An exciton in a spherical nanocrystal with an ionized donor

An electron (1) and a hole (2) have the mass ratio m₂/m₁ = 1.5. In excitonic units, without image forces, H = −0.3∇₁² − 0.2∇₂² − 1/r₁ + 1/r₂ − 1/r₁₂, in the continuum ball r < 0.25, with ψ = 0 at its wall. Enclose E, the lowest L = 0 level.

Bounds are rounded outwards (lower ones, floors and orbital energies down, and upper ones and Ritz values up). Gaps and differences come from the printed numbers.

With T₁ and T₂ the kinetic terms, 0.05T₁ + 0.05T₂ − 1/r₁₂ is hydrogen-like with 1/μ = 0.05, so it's at least −μ/2 ≥ −10.0. The rest, with 0.95T₁ and 0.95T₂, has independent particles. Their orbitals, bounded by local energies and named as in hydrogen, put floors under the first levels. The last column is an estimate from above, from the largest basis below.
level | orbitals | their energies | floor | Ritz value
1 | 1s 1s | 35.0, 39.4 | 64.4 | 71.3
2 | 2p 2p | 84.6, 68.7 | 143.3 | 153.8
3 | 1s 2s | 35.0, 132.3 | 157.3 | 168.8
4 | 2s 1s | 167.4, 39.4 | 196.8 | 211.1
5 | 3d 3d | 144.9, 107.4 | 242.3 | 258.3
Given a floor ρ under level 2, Temple's inequality is E ≥ ⟨H⟩ − variance/(ρ − ⟨H⟩) for ⟨H⟩ < ρ. Lehmann's method optimizes it, and can use any later floor that exceeds the previous level's Ritz value, as at levels 2, 3, 4 and 5.

Let x₁, x₂ and x₁₂ be the distances in units of the radius. Trial functions are (1 − x₁)(1 − x₂) times a polynomial Q in them.
Q = 1 has, in the unit ball, ⟨−½∇₁²⟩ = 5, ⟨−½∇₂²⟩ = 5, ⟨1/x₁⟩ = 5/2, ⟨1/x₂⟩ = 5/2 and ⟨1/x₁₂⟩ = 25/14. In H these count 9.6, 6.4, −4, 4 and −4 times. So ⟨H⟩ ≈ 48.00 + 32.00 − 10.00 + 10.00 − 7.14, and E ≤ 72.9. With variance 749.5, Temple subtracts 749.5/70.44: E ≥ 62.2, which is weaker than level 1's floor.
Q = 3 + x₂ − x₁₂ has ⟨−½∇₁²⟩ = 5019/995, ⟨−½∇₂²⟩ = 9999/1990, ⟨1/x₁⟩ = 28441/10945, ⟨1/x₂⟩ = 26533/10945 and ⟨1/x₁₂⟩ = 1913/995. So ⟨H⟩ ≈ 48.42 + 32.16 − 10.39 + 9.70 − 7.69, and E ≤ 72.2. With variance 434.9, Temple subtracts 434.9/71.1: E ≥ 66.0.
Q = 19 + 17x₁ + 41x₂ − 7x₁₂ − 20x₁² − 3x₁x₂ − 31x₂² + x₁x₁₂ − x₂x₁₂ + 2x₁₂² has ⟨−½∇₁²⟩ ≈ 4.97124, ⟨−½∇₂²⟩ ≈ 4.96430, ⟨1/x₁⟩ ≈ 2.55356, ⟨1/x₂⟩ ≈ 2.34207 and ⟨1/x₁₂⟩ ≈ 1.84499. So ⟨H⟩ ≈ 47.72 + 31.77 − 10.21 + 9.37 − 7.38, and E ≤ 71.3. With variance 8.606, Temple subtracts 8.606/72.03: E ≥ 71.1.

All Q up to a given degree, with gaps relative to ⟨1/r₁₂⟩ ≈ 7.40:
degree | functions | level whose floor is used | Lehmann lower | Ritz upper | relative gap | seconds, given the integrals
0 | 1 | 2 | 62 | 72.9 | 1.5 | 0.007
1 | 4 | 2 | 67.0 | 72.14 | 0.69 | 0.02
2 | 10 | 2 | 71.200 | 71.2685 | 0.0093 | 0.02
3 | 20 | 5 | 71.2532 | 71.2633 | 0.0014 | 0.02
4 | 35 | 5 | 71.26092 | 71.261073 | 2.1e-5 | 0.02
5 | 56 | 5 | 71.261029 | 71.2610569 | 3.8e-6 | 0.03
7 | 120 | 5 | 71.2610528 | 71.26105435 | 2.1e-7 | 0.04
9 | 220 | 5 | 71.26105403 | 71.26105430 | 3.6e-8 | 0.1
The first of these printed bounds to beat the floor 64.4 is at degree 1.

At degree 5, keeping only some powers of x₁₂, with the best Ritz value standing for E:
powers | functions | Lehmann | Ritz | E − Lehmann | Ritz − E
0 only | 21 | 71.05 | 71.37 | 0.21 | 0.11
0, 2, 4 | 34 | 71.193 | 71.274 | 0.068 | 0.013
0, 1 | 36 | 71.252 | 71.2642 | 0.0091 | 0.0031

The best function's kinetic energies are 47.74 and 31.76, and the central charge contributes −10.23 and 9.380 (uncertified). As the radius varies:
radius | lower | upper
0.15 | 206.865 | 206.866
0.2 | 113.887 | 113.888
0.25 | 71.261 | 71.262
0.3 | 48.326 | 48.327